Counting the vibrational levels of ⁴⁴Ca²⁺–¹³²Xe

Let ρ = r/(3 Å) > 0 be the scaled separation in ⁴⁴Ca²⁺–¹³²Xe, and u = 1/ρ. Without rotation, in cm⁻¹,

H = −B d²/dρ² + V, B = 0.05681, V = −2400u⁴ − 68700u⁶ + 100400u⁸ − 47200u¹⁰ + 7700u¹².

B belongs to the reduced mass 32.97 daltons. V was fitted to counterpoise-corrected CCSD(T) energies in a diffuse triple-zeta basis from 2.4 to 7.8 Å (rms error 1% of the depth), so its coefficients are not the true long-range constants. The rounded numbers define H, whose continuum starts at 0.

Bound the number N of negative eigenvalues, and the scattering length of this model. All claims are about this model, not about experiment.

Bounds on the scattering length, and figures marked "at least" or "at most", are rounded outwards (lower ones down, upper ones up).

The substitution ψ(ρ) = ρφ(u) turns ⟨H⟩/B into ∫(φ′² + qφ²)du, where bound states have φ(0) = 0, and

q = V/(Bu⁴) ≈ −42250 − 1209000u² + 1767000u⁴ − 830800u⁶ + 135500u⁸.

The long tail is now a finite well, since q ≥ 0 beyond u ≈ 1.22175. Bargmann's bound is the integral of u|q| over that well, about 31529.76 + 673597.24 − 979603.18 + 515565.57 − 100435.39 = 140654, so N ≤ 140654.

The curve Au⁶ − Cu⁴ is solvable at zero energy, by u·exp(−√(A/B)u²/2) times Laguerre polynomials, and gains a level each time C/√(AB) passes 3, 7, 11, …. It lies under V for A = 17000 and C = 27720, as 25320 − 85700u² + 100400u⁴ − 47200u⁶ + 7700u⁸ ≥ 0. Then C/√(AB) = 891.98, so N ≤ 223.

By Sturm's oscillation theorem, N is the number of nodes of the solution of φ″ = qφ that decays into the repulsive wall; it need not vanish at u = 0. Enclose q between staircases and integrate from a point beyond which q ≥ 0. The higher staircase, started with φ = 0, raises H and can only lose nodes. The lower one, started with φ′ = 0, can only gain them. On 4 steps of 0.31, with the phase 0.31√(−q) of each step in units of π:

u | q at most | phase | nodes so far | q at least | phase | nodes so far
1.24 to 0.93 | 14000 | – | 0 | −228000 | 47.12 | 47
0.93 to 0.62 | −227000 | 47.01 | 47 | −301000 | 54.14 | 101
0.62 to 0.31 | −142000 | 37.18 | 84 | −291000 | 53.23 | 154
0.31 to 0 | −42000 | 20.22 | 104 | −143000 | 37.31 | 192

These staircases give 104 ≤ N ≤ 192. Once the two counts agree, no level crosses zero between the staircases, and the scattering length −3φ′(0)/φ(0) Å lies between theirs. Starting from u = 1.3:

steps | N | scattering length (Å) | time
16 | 144 to 167 | no bound | 60 ms
64 | 153 to 159 | no bound | 200 ms
256 | 155 to 156 | no bound | 30 ms
1024 | 155 to 156 | no bound | 100 ms
4096 | 156 | [705, 1331] | 500 ms
16384 | 156 | [879, 1028] | 2.1 s
65536 | 156 | [931, 968] | 8.0 s

So ⁴⁴Ca²⁺–¹³²Xe has exactly 156 vibrational levels in this model. Bargmann's integral is 902 times that, and the solvable curve has 67 too many. The semiclassical count, the integer part of ∫√(−q)du/π + 1/4 = 156.183, is right. Gribakin and Flambaum's estimate of the length is −616.616 tan 155.6834100π = 949.0 Å, which is not excluded. Some other isotopes, with 65536 steps:

pair | B | semiclassical | N | scattering length (Å)
⁴⁰Ca²⁺–¹²⁹Xe | 0.06139 | 150.25 | 150 | [568, 589]
⁴⁰Ca²⁺–¹³¹Xe | 0.06117 | 150.52 | 150 | [−49, −38]
⁴⁰Ca²⁺–¹³²Xe | 0.06107 | 150.65 | 150 | [−301, −288]
⁴²Ca²⁺–¹³¹Xe | 0.05896 | 153.31 | 153 | [393, 409]
⁴⁴Ca²⁺–¹²⁹Xe | 0.05714 | 155.73 | 155 | [−561, −540]

Gaps and ratios use the printed bounds unless stated. Intermediate decimals and uncertified values are each rounded from full precision.